Bounds on ground-state correlations in the extended Hubbard model on the two-leg ladder at n = 1/3

Spin-½ electrons move on an infinite one-dimensional lattice with sites A and B in each cell. Each cell's bonds, with the far end's cell offset in brackets, are of two types:
  α (legs): A–A(1), B–B(1), with t = 1, V = 1
  β (rungs): A–B, with t = 0.7, V = 0.7
Each site has three bonds.

  H = Σ_bonds [−t T_ij + V n_i n_j] + Σ_sites U d_i,

with T_ij = Σ_σ (c†_iσ c_jσ + h.c.), n_i = n_i↑ + n_i↓ and d_i = n_i↑ n_i↓. Here U = 8. There are n = 1/3 electrons per site, or 2/3 per cell, and e is the ground-state energy per site. What can be proved about ⟨d(A0)⟩ and ⟨n(A0) n(A1)⟩ and about other local means, in any ground state averaged over the translations and point symmetries of H? Sites are named by position, so B1 is site B of cell 1.

Bounds and proved ranges are rounded outwards (lower ends down, upper ends up). Percentages and ratios come from the printed numbers.

Averaging also over spin rotations changes none of the means bounded here. The state's expectation values (moments) have the given density, and obey four more kinds of constraint. Minimizing and maximizing a mean over all symmetric moments that do so is a semidefinite program, whose dual certifies the range.

Positivity: ⟨O†O⟩ ≥ 0 for every O on one bond, and for all linear combinations of the following. Operators are taken from windows: those of radius 0 to 2, counted in bonds, around the sites A0 A1 hold 2, 6 and 10 sites. The largest supplies c_i; b_i. That of radius 1 supplies S_i; {n_i, n_i²}; c_i c_i; c†_i c_j; c_i c_j; ñ_i c_j; S_i c_j; c†_i c_j c_j; S_i S_j; S_i c_l; ñ_i c_l. Here a pair i, j is a bond; l is two bonds from i; ñ_i = n_i − 1; b_iσ = (2n_i,−σ − 1)c_iσ; S is the spin. Adjoints and all spin components are included. Positivity is also imposed for all O on the sites A0 B0 A1 B1. These involve 807 moments and give e ≥ −0.6626.

Energy: a ground state lies below every trial state. Uncorrelated sites, filled at random so as to minimize just the on-site terms, have energy 0.15. A Hartree–Fock state in a tripled cell (local spins up to 0.21, hardly any net spin, densities that differ by up to 0.20 on equivalent sites) gives e ≤ −0.5364. Matrix-product states of bond dimension 16, 40 and 100 give e ≤ −0.6064, −0.6137 and −0.6151. So the moments' energy is held below −0.6151.

Stationarity: ⟨[H, O]⟩ = 0 for every number-conserving O. A search among O of low degree gave eleven independent equations with no new moments, raising the bound to −0.6620.

Stability: the state is a ground state of H − μN for some chemical potential μ, so ⟨O†[H − μN, O]⟩ ≥ 0. This is imposed for linear combinations of one-site operators from the window of radius 1. Since μ is unknown, they have to conserve N. For Hermitian O it is the sum rule ⟨[O, [H, O]]⟩ ≥ 0, and with X_ij = Σ_σ (c†_iσ c_jσ + h.c.) n_i,−σ:
  O = d(A0) gives 0.7⟨X(A0,B0)⟩ + 2⟨X(A0,A1)⟩ ≥ 0;
  O = n(A0) gives 0.7⟨T(A0,B0)⟩ + 2⟨T(A0,A1)⟩ ≥ 0.

The table has the proved ranges as constraints are added, and then as some are weakened again.
constraints | ⟨d(A0)⟩ | ⟨n(A0) n(A1)⟩ | seconds
single bonds and energy | 0.0000 to 0.0291 | 0.000 to 0.121 | 0.1
positivity and energy | 0.0000 to 0.0141 | 0.008 to 0.087 | 8
+ stationarity | 0.0002 to 0.0085 | 0.014 to 0.079 | 9
+ stability | 0.0002 to 0.0085 | 0.014 to 0.079 | 9
all four, with the mean-field ceiling −0.5364 | 0.0000 to 0.0160 | 0.003 to 0.110 | 8
no energy ceiling | 0.0000 to 0.1667 | 0.000 to 0.667 | 6
no energy ceiling and no stability | 0.0000 to 0.1667 | 0.000 to 0.667 | 6
For ⟨d(A0)⟩, stationarity narrows the range by 41%. With no ceiling it is 20 times as wide. For ⟨n(A0) n(A1)⟩, stationarity narrows the range by 18%. With no ceiling it is 10 times as wide.

With all constraints, and P_ij = c†_i↑ c†_i↓ c_j↓ c_j↑ + h.c., the proved ranges are these, beside uncertified values.
mean | bonds apart | proved range | best trial state | mean field
⟨d(A0)⟩ | 0 | 0.0002 to 0.0085 | 0.0035 | 0.0065
⟨T(A0,A1)⟩ | 1 | 0.469 to 0.607 | 0.522 | 0.539
⟨T(A0,B0)⟩ | 1 | 0.240 to 0.642 | 0.556 | 0.343
⟨T(A0,B1)⟩ | 2 | 0.180 to 0.536 | 0.442 | 0.273
⟨T(A0,A2)⟩ | 2 | 0.083 to 0.495 | 0.248 | 0.258
⟨S(A0)·S(A1)⟩ | 1 | −0.045 to 0.007 | −0.017 | −0.002
⟨S(A0)·S(B0)⟩ | 1 | −0.084 to 0.016 | −0.048 | −0.028
⟨S(A0)·S(A2)⟩ | 2 | −0.100 to 0.034 | −0.005 | 0.014
⟨S(A0)·S(B1)⟩ | 2 | −0.088 to 0.019 | −0.051 | −0.028
⟨n(A0) n(A1)⟩ | 1 | 0.014 to 0.079 | 0.051 | 0.040
⟨n(A0) n(B0)⟩ | 1 | 0.020 to 0.120 | 0.065 | 0.088
⟨n(A0) n(A2)⟩ | 2 | 0.039 to 0.169 | 0.104 | 0.092
⟨n(A0) n(B1)⟩ | 2 | 0.057 to 0.154 | 0.101 | 0.104
⟨n(A0) n(B2)⟩ | 3 | 0.000 to 0.230 | 0.109 | 0.112
⟨P(A0,B0)⟩ | 1 | −0.007 to 0.016 | 0.007 | 0.013
⟨P(A0,A1)⟩ | 1 | −0.007 to 0.015 | 0.005 | 0.008

The sign of the spin correlation is left open for ⟨S(A0)·S(A1)⟩, ⟨S(A0)·S(B0)⟩, ⟨S(A0)·S(A2)⟩ and ⟨S(A0)·S(B1)⟩. The ranges exclude none of the mean-field values. The energy itself is known to 6.1% of the 0.7651 gained over the uncorrelated sites: −0.6620 ≤ e ≤ −0.6151.